Gap between bands −2 and −1 in the continuum model of graphene twisted by 1.1°, with a 50 meV bias

Write wave vectors in the basis of two unit moiré reciprocal vectors, the second 60° anticlockwise of the first, so that G has integer entries and K = (1/3, 1/3). In one valley and in meV, layer 1 has 330 σ·p + 25 with p = k + G + K, and layer 2 has 330 σ·p − 25 with p = k + G − K. Tunnelling from 2 to 1 is T = Σ (90 + 100 σ·n) exp(iq·r), over q = (−1/3, −1/3), (2/3, −1/3), (−1/3, 2/3), where n is q's direction turned anticlockwise by 90°. Number the bands in order as …, −1, 1, …, continuing from the bare cones. Bound Δ = min E₋₁(k) − max E₋₂(k).

Bounds, including those on ‖W‖ and |k| below, are rounded outwards (lower ones down, upper ones up). Percentages and bounds on Δ come from the printed numbers.

T is 90 times one sum of three phases on its diagonal, and 100 times two others off it, and the three sums' squared sizes add up to 9. So W, which is all of H but the kinetic term, has ‖W‖ ≤ 3√(90² + 100²) + 25 ≤ 429.

H has no lowest level, so a truncated matrix A gives no bound by itself. In the window |E| < 120, and for |k| ≤ 0.578, an omitted wave keeps a margin d = 330(|G ± K| − 0.578) − 429 − 120. If every d is positive, the omitted block of H − E has an inverse between ±1/d, even while W is being switched on. So by the Schur complement, with N states kept, bands −2 and −1 lie between levels N/2 − 1 and N/2 of A − R and the same levels of A + R, where R = Σ W|p⟩⟨p|W/d over the omitted states. A bound counts only if it falls inside the window. Where a coarse search puts the edges:

states | least d | E₋₂ at Γ, in A | certified | E₋₁ at Γ, in A | certified
24 | 330(√(7/3) − 0.578) − 549 ≈ −236 | −27.63 | no bound | −13.15 | no bound
48 | 330(√(13/3) − 0.578) − 549 ≈ −53 | −26.17 | no bound | −11.63 | no bound
108 | 330(√(25/3) − 0.578) − 549 ≈ 213 | −26.102 | [−26.141, −26.063] | −11.617 | [−11.662, −11.571]
168 | 330(√(37/3) − 0.578) − 549 ≈ 419 | −26.102 | [−26.103, −26.101] | −11.617 | [−11.618, −11.616]

In A, E₋₂ is too low with 24 or 48 states, and E₋₁ is too low with 24 or 48 states. Threefold rotations leave 1/3 of the zone, a polygon with corners Γ = (0, 0), M′ = (1/2, −1/2), M = (0, 1/2), K′ = (2/3, −1/3) and K = (1/3, 1/3).

k | bare cones | E₋₂ | E₋₁
Γ | −191, −191 | [−26.2, −26.1] | [−11.7, −11.6]
M′ | −95, −95 | [−96.5, −96.4] | [−3.3, −3.2]
K | −191, 0 | [−85.8, −85.6] | [1.4, 1.5]
K′ | −191, 0 | [−99.3, −99.2] | [−1.5, −1.4]

A is affine in k. On a triangle, the top Ritz value of A + R in the centre's states up to band −2 is convex, and so greatest at a corner. Six triangles give E₋₂ ≤ −1.2:

corners | top Ritz value there
Γ, M, K | −1.2, −92.0, −70.9
Γ, (1/3, −1/6), (1/6, 1/6) | −3.9, −47.7, −52.9
Γ, M′, (1/3, −1/6) | −2.5, −91.4, −62.5
(1/6, 1/6), (1/3, −1/6), K | −62.8, −34.6, −73.5
(1/3, −1/6), M′, K′ | −65.7, −91.8, −92.0
(1/3, −1/6), K′, K | −56.3, −82.7, −54.7

For E₋₁, add to A − R a large multiple of the projector on the centre's states up to band −2. By its rank, the least eigenvalue is still at most the level that bounds E₋₁. That is concave, and so least at a corner. Six triangles give E₋₁ ≥ −26.5:

corners | least eigenvalue there
Γ, M, (1/6, 1/6) | −23.8, −12.9, −2.4
Γ, (1/3, −1/6), K | −22.7, −25.0, −19.9
Γ, M′, K′ | −26.5, −9.6, −15.0
(1/6, 1/6), M, K | −4.9, −8.5, −5.5
(1/3, −1/6), (1/2, 0), K | −22.4, −5.4, −13.0
(1/3, −1/6), K′, (1/2, 0) | −8.6, −7.9, −12.1

Conversely, E₋₂ ≥ −23.7865 at about (0.049, −0.005), found by the bisection below, and E₋₁ ≤ −11.6163 at Γ, so Δ ≤ 12.1702. The slack is the distance to that, as a share of its size. Now bisect the worst cell repeatedly, each half keeping its parent's bound if that is better.

triangles | max E₋₂ ≤ | min E₋₁ ≥ | Δ ≥ | slack | time
6 + 6 | −1.2 | −26.5 | −25.3 | 308% | 0.5 s
24 + 24 | −22.1 | −15.8 | 6.3 | 48% | 2.2 s
100 + 100 | −23.7789 | −11.6174 | 12.1615 | 0.071% | 10 s

So 12.1615 ≤ Δ ≤ 12.1702 meV. Discarding the cells whose bounds rule them out puts the maximum within 0.033 of (0.049, −0.005) and the minimum within 0.0023 of Γ, up to symmetry, so the gap is indirect.